A sum of squares for an Anderson impurity model on a triangle

The operator cᵢσ removes an electron of spin σ, with nᵢσ = c†ᵢσcᵢσ and nᵢ = nᵢ↑ + nᵢ↓. Summing over both spins, over all sites and over the bonds 1–2, 1–3, 2–3, H = −Σ t(c†ᵢσcⱼσ + h.c.) + Σ U nᵢ↑nᵢ↓ + Σ ε nᵢ. There are N particles. Enclose the lowest eigenvalue E₀ for
  (a) t = 1; U = 8 on site 1 and 0 elsewhere; ε = −5 on site 1 and 0 elsewhere; N = 2
  (b) t = 3; U = 8 on site 1 and 0 elsewhere; ε = −4 on site 1 and 0 elsewhere; N = 3

Bounds are rounded outwards (lower ones down, upper ones up). Unless stated otherwise, percentages come from the rounded numbers as printed.

(a) The aim is to write the energy as a constant plus squares A†A, whose means cannot be negative. H is unchanged by complex conjugation, ↑ ↔ ↓ and the site permutation (2 3). Average the ground state over the group that these generate, and write ≃ between operators that then have equal means. Then H ≃ −10n₁↑ − 8c†₁↑c₂↑ − 4c†₂↑c₃↑ + 8n₁↑n₁↓. Take
  A₁ = 8c†₁↑ + 3c†₂↑ + 3c†₃↑ − 6n₁↓c†₁↑
    A₁†A₁ = 82 − 64n₁↑ − 60n₁↓ − 9n₂↑ − 9n₃↑ + 60n₁↑n₁↓ − (24c†₁↑c₂↑ + 24c†₁↑c₃↑ + 9c†₂↑c₃↑ − 18n₁↓c†₁↑c₂↑ − 18n₁↓c†₁↑c₃↑ + h.c.) ≃ 82 − 124n₁↑ − 18n₂↑ − 96c†₁↑c₂↑ − 18c†₂↑c₃↑ + 60n₁↑n₁↓ + 72n₁↑c†₁↓c₂↓
  A₂ = n₂↑ − c†₂↑c₃↑ (a G condition, as squares of one-body operators are called)
    A₂†A₂ = n₂↑ + n₃↑ − n₂↑n₃↑ − (c†₂↑c₃↑ + h.c.) ≃ 2n₂↑ − 2c†₂↑c₃↑ − n₂↑n₃↑
  A₃ = n₁↑ − 3c†₁↑c₂↑ + 3n₁↑n₁↓
    A₃†A₃ = n₁↑ + 9n₂↑ + 15n₁↑n₁↓ − 9n₁↑n₂↑ − (3c†₁↑c₂↑ + 9n₁↓c†₁↑c₂↑ + h.c.) ≃ n₁↑ + 9n₂↑ − 6c†₁↑c₂↑ + 15n₁↑n₁↓ − 9n₁↑n₂↑ − 18n₁↑c†₁↓c₂↓
  (Σn − 2) ≃ −2 + 2n₁↑ + 4n₂↑, whose mean is 0
Let W = A₁†A₁ + 21A₂†A₂ + 4A₃†A₃ − 15(Σn − 2), and compare it with the energy term by term:
operator | coefficient in W | in 15H
c†₁↑c₂↑ | −96 + 4·(−6) = −120 | −120
c†₂↑c₃↑ | −18 + 21·(−2) = −60 | −60
n₁↑n₁↓ | 60 + 4·15 = 120 | 120
n₁↑ | −124 + 4 − 15·2 = −150 | −150
n₂↑ | −18 + 21·2 + 4·9 − 15·4 = 0 | 0
n₁↑c†₁↓c₂↓ | 72 + 4·(−18) = 0 | 0
n₂↑n₃↑ | 21·(−1) = −21 | 0
n₁↑n₂↑ | 4·(−9) = −36 | 0
1 | 82 − 15·(−2) = 112 | 0
So 15H ≃ W − 112 + 36n₁↑n₂↑ + 21n₂↑n₃↑. As ⟨W⟩ ≥ 0 and products of n's have means in [0, 1] and the other terms in [−½, ½], E₀ ≥ −112/15 ≥ −7.4667.

For an upper bound, take the state (unnormalized; a ket lists its sites' occupations 0, ↑, ↓ or 2, and its own creation operators stand in the order of those sites, ↑ before ↓):
  2|200⟩ + 3|↑↓0⟩ + 3|↑0↓⟩ − 3|↓↑0⟩ − 3|↓0↑⟩ + |020⟩ + |0↑↓⟩ − |0↓↑⟩ + |002⟩ on sites 1, 2 and 3, with ⟨c†₁↑c₂↑⟩ = ⟨c†₁↓c₂↓⟩ = ⟨c†₁↑c₃↑⟩ = ⟨c†₁↓c₃↓⟩ = 3/11, ⟨c†₂↑c₃↑⟩ = ⟨c†₂↓c₃↓⟩ = 1/4, ⟨n₁↑n₁↓⟩ = 1/11, ⟨n₁↑⟩ = ⟨n₁↓⟩ = 1/2
This gives −8·(3/11) − 4·(1/4) = −35/11 from the hopping, 8·(1/11) = 8/11 from the interaction and −10·(1/2) = −5 from the site terms. So ⟨H⟩ = −82/11 ≤ −7.4545.

Hence −7.4667 ≤ E₀ ≤ −7.4545, a gap of 0.38% of the energy that the trial state gains by hopping (3.182). Numerically (uncertified) E₀ ≈ −7.4641, so the upper bound has 79% of the slack. Of the unrounded lower bound's slack in the ground state, in shares rounded to add up, the squares in turn hold 50%, 0%, 50%, and the leftover terms 0%.

(b) Average as before. Then H ≃ −8n₁↑ − 24c†₁↑c₂↑ − 12c†₂↑c₃↑ + 8n₁↑n₁↓. Take
  A₁ = 4c†₁↑ + 3c†₂↑ + 3c†₃↑ − 2n₁↓c†₁↑
    A₁†A₁ = 34 − 16n₁↑ − 12n₁↓ − 9n₂↑ − 9n₃↑ + 12n₁↑n₁↓ − (12c†₁↑c₂↑ + 12c†₁↑c₃↑ + 9c†₂↑c₃↑ − 6n₁↓c†₁↑c₂↑ − 6n₁↓c†₁↑c₃↑ + h.c.) ≃ 34 − 28n₁↑ − 18n₂↑ − 48c†₁↑c₂↑ − 18c†₂↑c₃↑ + 12n₁↑n₁↓ + 24n₁↑c†₁↓c₂↓
  A₂ = n₃↓ − c†₃↓c₂↓ (a G condition)
    A₂†A₂ = n₂↓ + n₃↓ − n₂↓n₃↓ − (c†₂↓c₃↓ + h.c.) ≃ 2n₂↑ − 2c†₂↑c₃↑ − n₂↑n₃↑
  A₃ = 5c₁↓c₁↑ − 2c₂↓c₁↑ − 2c₃↓c₁↑ + c₂↑c₁↓ + c₃↑c₁↓ (a D condition, as squares of pairs cc are called)
    A₃†A₃ = 25n₁↑n₁↓ + 4n₁↑n₂↓ + 4n₁↑n₃↓ + n₁↓n₂↑ + n₁↓n₃↑ − (10n₁↑c†₁↓c₂↓ + 10n₁↑c†₁↓c₃↓ − 4n₁↑c†₂↓c₃↓ + 5n₁↓c†₁↑c₂↑ + 5n₁↓c†₁↑c₃↑ − n₁↓c†₂↑c₃↑ + 2c†₁↑c†₂↓c₂↑c₁↓ + 2c†₁↑c†₂↓c₃↑c₁↓ + 2c†₁↑c†₃↓c₂↑c₁↓ + 2c†₁↑c†₃↓c₃↑c₁↓ + h.c.) ≃ 25n₁↑n₁↓ + 10n₁↑n₂↓ − 60n₁↑c†₁↓c₂↓ + 10n₁↑c†₂↓c₃↓ − 8c†₁↑c†₂↓c₂↑c₁↓ − 8c†₁↑c†₂↓c₃↑c₁↓
  A₄ = c†₁↑c†₂↓ + c†₁↑c†₃↓ + c†₁↓c†₂↑ + c†₁↓c†₃↑ (a Q condition, as squares of pairs c†c† are called)
    A₄†A₄ = 4 − 2n₁↑ − 2n₁↓ − n₂↑ − n₂↓ − n₃↑ − n₃↓ + n₁↑n₂↓ + n₁↑n₃↓ + n₁↓n₂↑ + n₁↓n₃↑ − (c†₂↑c₃↑ + c†₂↓c₃↓ − n₁↑c†₂↓c₃↓ − n₁↓c†₂↑c₃↑ − c†₁↑c†₂↓c₂↑c₁↓ − c†₁↑c†₂↓c₃↑c₁↓ − c†₁↑c†₃↓c₂↑c₁↓ − c†₁↑c†₃↓c₃↑c₁↓ + h.c.) ≃ 4 − 4n₁↑ − 4n₂↑ − 4c†₂↑c₃↑ + 4n₁↑n₂↓ + 4n₁↑c†₂↓c₃↓ + 4c†₁↑c†₂↓c₂↑c₁↓ + 4c†₁↑c†₂↓c₃↑c₁↓
  A₅ = c†₁↑c₁↓ + c†₂↑c₁↓ + c†₃↑c₁↓ (a G condition)
    A₅†A₅ = 3n₁↓ − n₁↑n₁↓ − n₁↓n₂↑ − n₁↓n₃↑ − (n₁↓c†₁↑c₂↑ + n₁↓c†₁↑c₃↑ + n₁↓c†₂↑c₃↑ + h.c.) ≃ 3n₁↑ − n₁↑n₁↓ − 2n₁↑n₂↓ − 4n₁↑c†₁↓c₂↓ − 2n₁↑c†₂↓c₃↓
  (Σn − 3) ≃ −3 + 2n₁↑ + 4n₂↑, whose mean is 0
Let W = 4A₁†A₁ + 8A₂†A₂ + A₃†A₃ + 2A₄†A₄ + 9A₅†A₅ + 16(Σn − 3):
operator | in W | in 8H
c†₁↑c₂↑ | 4·(−48) = −192 | −192
c†₂↑c₃↑ | 4·(−18) + 8·(−2) + 2·(−4) = −96 | −96
n₁↑n₁↓ | 4·12 + 25 + 9·(−1) = 64 | 64
n₁↑ | 4·(−28) + 2·(−4) + 9·3 + 16·2 = −61 | −64
n₂↑ | 4·(−18) + 8·2 + 2·(−4) + 16·4 = 0 | 0
n₁↑c†₁↓c₂↓ | 4·24 − 60 + 9·(−4) = 0 | 0
n₂↑n₃↑ | 8·(−1) = −8 | 0
n₁↑n₂↓ | 10 + 2·4 + 9·(−2) = 0 | 0
n₁↑c†₂↓c₃↓ | 10 + 2·4 + 9·(−2) = 0 | 0
c†₁↑c†₂↓c₂↑c₁↓ | −8 + 2·4 = 0 | 0
c†₁↑c†₂↓c₃↑c₁↓ | −8 + 2·4 = 0 | 0
1 | 4·34 + 2·4 + 16·(−3) = 96 | 0
So 8H ≃ W − 96 − 3n₁↑ + 8n₂↑n₃↑. Thus E₀ ≥ (−96 − 3)/8 = −99/8 = −12.375.

For an upper bound, take the state:
  2|2↑0⟩ + 2|20↑⟩ − 3|↑20⟩ − 3|↑↑↓⟩ + 3|↑↓↑⟩ − 3|↑02⟩ on sites 1, 2 and 3, with ⟨c†₁↑c₂↑⟩ = ⟨c†₁↑c₃↑⟩ = 0, ⟨c†₁↓c₂↓⟩ = ⟨c†₁↓c₃↓⟩ = 3/11, ⟨c†₂↑c₃↑⟩ = 1/2, ⟨c†₂↓c₃↓⟩ = 9/22, ⟨n₁↑n₁↓⟩ = ⟨n₁↓⟩ = 2/11, ⟨n₁↑⟩ = 1
This gives −12·(3/11) − 6·(1/2) − 6·(9/22) = −96/11 from the hopping, 8·(2/11) = 16/11 from the interaction and −4 − 4·(2/11) = −52/11 from the site terms. So ⟨H⟩ = −12.

Hence −12.375 ≤ E₀ ≤ −12, a gap of 4.3% of the energy that the trial state gains by hopping (8.727). Numerically E₀ ≈ −12.0000, so the lower bound has all of the slack. The squares hold 0%, 0%, 45%, 0%, 14%, and the leftover terms 41%.